Ground state of 7 particles with the Yukawa repulsion exp(−2r)/r on a spherical cap

7 identical classical particles lie on the part z ≥ −1/2 of the sphere ρ² + z² = 1 (ρ is the distance from the z axis). Each of the 21 pairs adds v = exp(−2r)/r, with r the straight-line distance. Enclose the lowest energy E₀ over all configurations.

Bounds, including the cost of any other n, are rounded outwards (lower ones down, upper ones up). Gaps come from the printed bounds, and shares of the gap are rounded so that they add up.

The tangent in r² at r = 1.53 gives v ≥ 0.092856 − 0.026576r² (rounded outwards). All points lie in a ball of squared radius 1, so Σ_pairs r² ≤ 49, and E₀ ≥ 0.647. A regular 7-gon at ρ = 1 has the distances 0.868, 1.564, 1.95. Unrounded, they give v = 0.2032, 0.02803, 0.01038, so E₀ ≤ 1.692.

The best of 600 numerical descents (point group C1), with its particles grouped by place on the meridian, and with distances and energies from the unrounded positions:
particles | ρ | z | azimuths φ (°) | nearest r | Σv within
3 | 0.7 to 0.79 | 0.61 to 0.71 | 92 212 324 | 1.23 to 1.25 | 0.1750
4 | 0.87 to 0.89 | −0.5 to −0.45 | 0 85 172 268 | 1.18 to 1.27 | 0.3122
Pairs between rows add 0.4056. The total, verified and rounded up, gives E₀ ≤ 0.8928.

Let K(x, x′) = Σ_m K_m(s, s′) cos m(φ − φ′), s being the place on the meridian. If each K_m is a positive semidefinite form in a few functions of s, then Σ_ij K, with i = j included, is a sum of squares. Subtracting it and sharing the one-body terms among the pairs gives E₀ ≥ 21 min [v − 2K(x, x′) + W(x) + W(x′)] with W = −K(x, x)/6. With functions adapted to the trial configuration above, a semidefinite program picks K at sampled positions, and the minimum is then bounded rigorously on small cells that cover all positions. Its dual, the relaxed optimum, is a pair distribution that no configuration need have. The table gives its (uncertified) particle count and mean z in zones cut midway between the rows above. Gaps are relative to 7a|v′(a)| = 1.68, with a = 1.23 the median nearest distance.
functions for m = 0, 1, … | relaxed optimum | lower bound | gap | seconds
3 1 | 2.75 at 0.58, 4.25 at −0.42 | 0.643 | 15% | 6.0
4 2 1 | 2.97 at 0.64, 4.03 at −0.5 | 0.8252 | 4.0% | 5.9
5 3 2 2 1 | 3.29 at 0.6, 3.71 at −0.5 | 0.8732 | 1.2% | 6.3
6 5 4 3 3 2 1 | 3.27 at 0.61, 3.73 at −0.49 | 0.8767 | 0.96% | 6.2
9 7 6 6 5 4 3 3 2 | 3.26 at 0.61, 3.74 at −0.5 | 0.8784 | 0.86% | 7.5

A harmonic costs nothing on a thin ring where its own sum vanishes. On the trial's largest row, the unrounded angles give Σ_ij cos m(φ − φ′) = 0.02, 0.0005, 0.21, 15.27, 0.57, 0.02, 1.04, 13.22 for m = 1 to 8. Of the best kernel's gap of 0.0144 (with shares from unrounded values), 57% is the trial's Σ_ij K, led by m = 3 (21%), m = 0 (16%), m = 1 (8%) and m = 4 (6%). Passing from sampled positions to whole cells loses 1%, and the rest is pairs above the minimum.

The number n of particles with z > cos(23π/48) ≈ 0.065 is 3 in the trial and 3.26 in the best kernel's relaxed optimum. Once n is fixed, pairs with two, one or no particles there can have separate minima. For n = 3 a new kernel gives 3 × 0.0337399 + 12 × 0.0434681 + 6 × 0.0434849 ≥ 0.8837. One more kernel is made for n = 0 to 2 together and one for n = 4 to 7 together (22 s in all), and each n takes the best bound from any kernel, the earlier ones included:
n | E, at least
0 | 0.9505
1 | 0.9415
2 | 0.9068
3 | 0.8837
4 | 0.8953
5 | 0.9176
6 to 7 | 0.9290
Every ground state thus has n = 3, and any other n costs at least 0.0025 more. In all, 0.8837 ≤ E₀ ≤ 0.8928, a gap of 0.54% against the tangent's 15%.